The spatial extent of nitrosyl chloride from energy bounds alone

Nitrosyl chloride, ClNO, lies in the yz plane, with z pointing from N to O and Cl on the +y side. It has Cl–N = 2.00 Å, N–O = 1.14 Å and ∠ClNO = 114°. Ĥ is the Coulomb Hamiltonian of 8 electrons (24 more are frozen) in 8 orbitals: 2a″² 3a″² 12a′² 13a′² of Hartree–Fock (RHF) in cc-pVDZ, and the span of their 4 most occupied MP2 natural virtuals. Its rounded integrals define a finite-basis problem, not the continuum one. Energies are in mEh, with totals counted from E(RHF) = −588.713 Eh. The Fock levels are 2a″ −729 (58% on O), 3a″ −451, 12a′ −451, 13a′ −426 (57% on Cl), 4a″ 133 (57% on N), 14a′ 136 (52% on N), 15a′ 992 and 5a″ 998. Percentages are uncertified weights of orbitals on atoms and, below, of vectors in excitations i → a of the RHF determinant (only the largest are listed).

ψ is the lowest of 900 ¹A′ states (in Cs), and A is the spatial extent, Σr² over the 8 active electrons, about the centre of nuclear charge (in a₀²). Operators are projected on these states. Enclose ⟨A⟩ in ψ from the concavity of the lowest energy of Ĥ + λA, using a sharp floor under the second level and these trial states, found anew at each λ in fixed orbitals: configuration interaction truncated by excitation rank. Bounds are rounded outwards. Widths are taken from the printed bounds; other table entries, intermediate steps and diagnostics use unrounded values.

As exceptions, the worked example's bounds on ⟨A⟩, its δ, each λ* and ratios quoted in the text come from the printed numbers. The Ritz bound U is rounded up, and Temple's L down.

Shell by shell, RHF gives 2×8.764 (2a″) + 2×8.338 (3a″) + 2×8.377 (12a′) + 2×8.896 (13a′) ≈ 68.75. A's spectrum lies between A₋ = 53.2 and A₊ = 73.5. With ψ as a trial state, the lowest ¹A′ level of Ĥ + λ(A − 68.7) obeys E₀(λ) ≤ E₀(0) + λ(⟨A⟩ − 68.7). So ⟨A⟩ is enclosed by a Ritz bound U ≥ E₀(0) and Temple's L = E − σ²/(β − E) ≤ E₀(±λ), where E and σ are a trial state's mean energy and spread. β is the second level (at λ = 0, 48% 12a′ → 14a′) rounded down, and is proved by an untimed Cholesky factorization after lifting the lowest state. λ is in mEh per a₀².

CISDT (289 functions) has U = −91.6. At λ = 50, L = −135.35 − 113.81²/(49 + 135.35) ≈ −205.7, so ⟨A⟩ ≥ 68.7 + (−205.7 + 91.6)/50 ≈ 66.4. At λ = −50, L = −109.11 − 79.723²/(194 + 109.11) ≈ −130.1, so ⟨A⟩ ≤ 68.7 + (−91.6 + 130.1)/50 ≈ 69.5.
λ | E | σ | β | L | ⟨A⟩
−200 | −443.3 | 77.4 | 62 | −455.2 | ≤ 70.6
−100 | −181.4 | 57.3 | 188 | −190.4 | ≤ 69.7
−50 | −109.1 | 79.7 | 194 | −130.1 | ≤ 69.5
−20 | −91.6 | 96.1 | 177 | −126.0 | ≤ 70.5
−10 | −90.4 | 101 | 167 | −129.9 | ≤ 72.6
0 | −91.7 | 105 | 153 | −136.6 | –
10 | −95.3 | 108 | 137 | −145.7 | ≥ 63.2
20 | −101.5 | 111 | 119 | −157.0 | ≥ 65.4
50 | −135.4 | 114 | 49 | −205.7 | ≥ 66.4
100 | −248.9 | 116 | −118 | −351.4 | ≥ 66.1
200 | −732.0 | 257 | −688 | −2234.0 | ≥ 57.9

Summed over excited states, the uncertified curvature −E₀″(0) is χ = 2×1.91²/639 (46% 2a″ → 4a″) + 2×0.770²/677 (46% 2a″ 3a″ → 14a′²) + 2×0.967²/693 (28% 3a″ 13a′ → 4a″ 14a′) + 2×1.32²/724 (21% 3a″ 13a′ → 4a″ 14a′) + … ≈ 0.0242. If the uncertainty δ = U − L(0) = 45.0 and χ stayed constant, ±λ would give a width of 2δ/λ + χλ, which is least, 3.0, at λ* = √(90.0/0.0242) ≈ 61. Of the actual 3.1, rounding aside, about 54% comes from the errors of L, 40% from curvature and the rest from the error of U. Upper bounds E cannot replace L: doing so at λ = ±2 would claim [68.430, 68.478], and miss the true 68.405.

For each trial space, trying round λ in a range set by λ*, the excitation gap and A's spread, and with the width in units of 0.345, the distance from RHF's 68.750 to the uncertified true 68.405:
trial | dimension | ms each | δ | λ* | best λ tried | lower | upper | width
RHF | 1 | <0.1 | 810 | 260 | 20, −100 | A₋ | A₊ | 59
CISD | 81 | 0.6 | 52 | 66 | ±50 | 65.5 | 70.0 | 13
CISDT | 289 | 4 | 45 | 61 | ±50 | 66.4 | 69.5 | 9.0
CISDTQ | 611 | 21 | 1.4 | 11 | ±10 | 68.12 | 68.66 | 1.6
CISDTQ5 | 819 | 58 | 1.0 | 9.1 | ±10 | 68.15 | 68.62 | 1.4
CISDTQ56 | 891 | 74 | 0.0077 | 0.80 | ±1 | 68.385 | 68.425 | 0.12

From CISDT to CISDTQ56, δ shrinks 5800-fold and the width 78-fold. The RHF value, 68.7498, is first excluded by CISDTQ, and CISDTQ56 proves that correlation in this space lowers ⟨A⟩ by 0.324 to 0.365 a₀². Of the uncertified shift, −0.345, changes of occupation (chiefly 2a″ −0.066, 3a″ −0.025, 13a′ −0.078, 4a″ +0.080 and 14a′ +0.083) supply −0.264. The other −0.081 is off-diagonal, A_pq times the density matrix, with its largest terms from 2a″–4a″ (2×2.26×(−0.0190) ≈ −0.086) and 3a″–4a″ (2×0.260×0.0430 ≈ 0.022).

Varying ∠ClNO, with new orbitals but λ kept near its best value above, CISDTQ56 gives:
∠ClNO | RHF value | β − U | δ | λ | lower | upper
90° | 61.59 | 222 | 0.0095 | ±1 | 61.385 | 61.420
114° | 68.75 | 249 | 0.0077 | ±1 | 68.385 | 68.425
120° | 70.33 | 245 | 0.0079 | ±1 | 69.918 | 69.965
140° | 74.74 | 210 | 0.0086 | ±0.5 | 74.160 | 74.224
160° | 77.68 | 151 | 0.012 | ±0.5 | 76.918 | 77.014

So ⟨A⟩ rises at each step from 90° to 160°.